Quantum energy of scalar vibrations on a three-dimensional net with coordination 4 and 8 at T = 1/8

The infinite net has sites A and B in each cell (r₁,r₂,r₃). The bonds are A–B, A–B(0,−1,0), A–B(0,0,−1), A–B(0,−1,−1), B–B(1,0,0), B–B(0,1,0) and their translates, where a bare letter means cell 0. Each site has one displacement u, with mass 1. Bonds have energy ½κ(u − u′)², with κ = 1 on every bond. With ħ and Boltzmann's constant 1, bound W, the excess of the quantum over the classical mean energy per mode.

Bounds are rounded outwards (lower ones down, upper ones up), and the gaps between them come from the printed numbers.

W is the mean of g = T(y coth y − 1), y = 4√x, over the eigenvalues x = ω² of D, the matrix of force constants. As a sum of 2Tx/(x + ν²) over Matsubara frequencies ν, g(x) has derivatives of alternating sign. The absolute entries of D map the site weights (1, 2) to (12, 28), at most 14 times as much, so x ≤ 14.

Summing the squares in a row of Dᵏ gives the diagonal of D²ᵏ.
At A, D²: 4² + 4×1² = 20; D⁴: 20² + 4×11² + 4×2² + 16×1² = 916; D⁶: 124² + 4×105² + 2×30² + 2×28² + 8×18² + 4×16² + 4×14² + 2×4² + 4×3² + 18×2² + 28×1² = 67412.
At B, D²: 8² + 8×1² = 72; D⁴: 72² + 2×16² + 2×14² + 4×11² + 6×2² + 20×1² = 6616; D⁶: 680² + 2×209² + 2×169² + 4×105² + 4×44² + 2×36² + 2×24² + 2×20² + 8×18² + 8×16² + 4×4² + 12×3² + 20×2² + 20×1² = 668184.

For k = 0, 1, …, the moments mₖ = ⟨xᵏ⟩ begin 1, 6, 46, 402, 3766, 36726, 367798, 3757340. The means of (14 − x)xᵏ begin 8, 38, 242, 1862, 15998, 146366.

A Gauss, Radau or Lobatto rule replaces the spectrum by a few weighted nodes with the same moments up to order K, fixing none, one or both ends of x's range as nodes. The others are the roots of a polynomial that is orthogonal under the weight which vanishes at those ends. The rule integrates a Hermite interpolant of g, whose remainder has one sign, so rules with a node at 0 give lower bounds and the others upper bounds.
K = 1: Lobatto gives (4/7) g(0) + (3/7) g(14), so W ≥ 0.748.
   Gauss gives g(6), so W ≤ 1.100.
K = 2: Radau gives (5/23) g(0) + (18/23) g(23/3), so W ≥ 0.985.
   Radau gives (32/37) g(19/4) + (5/37) g(14) ≈ 0.8344 + 0.2359, so W ≤ 1.071.
K = 3: Lobatto gives (123/847) g(0) + 0.7819 g(121/19) + (74/1015) g(14) ≈ 0 + 0.889 + 0.127, so W ≥ 1.016.
   Gauss, from the roots of 5x² − 63x + 148, gives 0.54722 g((63 − √1009)/10) + 0.4528 g((63 + √1009)/10) ≈ 0.4152 + 0.6403, so W ≤ 1.056.
K = 4: Radau, from the roots of 37x² − 513x + 1454, gives (39/727) g(0) + 0.5679 g(3.972) + 0.3785 g(9.892) ≈ 0 + 0.4949 + 0.5479, so W ≥ 1.042.
   Radau, from the roots of 41x² − 475x + 1016, gives 0.4842 g(2.830) + 0.4942 g(8.755) + (26/1201) g(14) ≈ 0.347 + 0.669 + 0.038, so W ≤ 1.054.
K = 5: Lobatto, from the roots of 508x² − 6555x + 16853, gives 0.03675 g(0) + 0.52735 g(3.5449) + 0.4249 g(9.359) + 0.01102 g(14) ≈ 0 + 0.4305 + 0.5968 + 0.0192, so W ≥ 1.0465.
   Gauss, from the roots of 26x³ − 489x² + 2641x − 3804, gives 0.34150 g(2.3002) + 0.38115 g(6.1282) + 0.2773536 g(10.37930) ≈ 0.21628 + 0.42413 + 0.41210, so W ≤ 1.0526.
K = 6: Radau, from the roots of 951x³ − 20321x² + 130359x − 234823, gives 0.0218590 g(0) + 0.446885 g(3.0284) + 0.336044 g(7.573) + 0.195212 g(10.767) ≈ 0 + 0.33298 + 0.42038 + 0.29587, so W ≥ 1.0492.
   Radau, from the roots of 1445x³ − 24479x² + 115520x − 144554, gives 0.25755 g(1.9963) + 0.38876 g(5.0803) + 0.34834 g(9.8639) + 0.0053475 g(14) ≈ 0.1498 + 0.3895 + 0.5035 + 0.0093, so W ≤ 1.0521.

Gaps are relative to the last row's midpoint, W ≈ 1.05, and some odd K are skipped.
K | W ≥ | W ≤ | gap/W
6 | 1.0492 | 1.0521 | 0.28%
7 | 1.0497 | 1.0516 | 0.18%
8 | 1.05061 | 1.05148 | 0.083%
10 | 1.05104 | 1.05134 | 0.029%
12 | 1.05115 | 1.05127 | 0.011%
14 | 1.051200 | 1.051240 | 0.0038%
16 | 1.051214 | 1.051231 | 0.0016%
These rules and 16 exact moments took 0.1 s. The Wigner–Kirkwood series begins 4 − 1472/45 + 137216/315 − 4407296/675 ≈ −6122, with growing terms. At K = 8, knowing only x ≤ 28 gives W ≤ 1.05153, and having no ceiling W ≤ 1.05157, which multiply the gap by 1.1 and 1.1.

The derivatives of √x and ln x alternate too, so the K = 16 rules put the zero-point energy per mode at 1.17596 ≤ ⟨ω⟩/2 ≤ 1.17617. For the classical free energy T⟨ln(ω/T)⟩ they give only the upper bound 0.3608, since the lower rule has a node at ω = 0.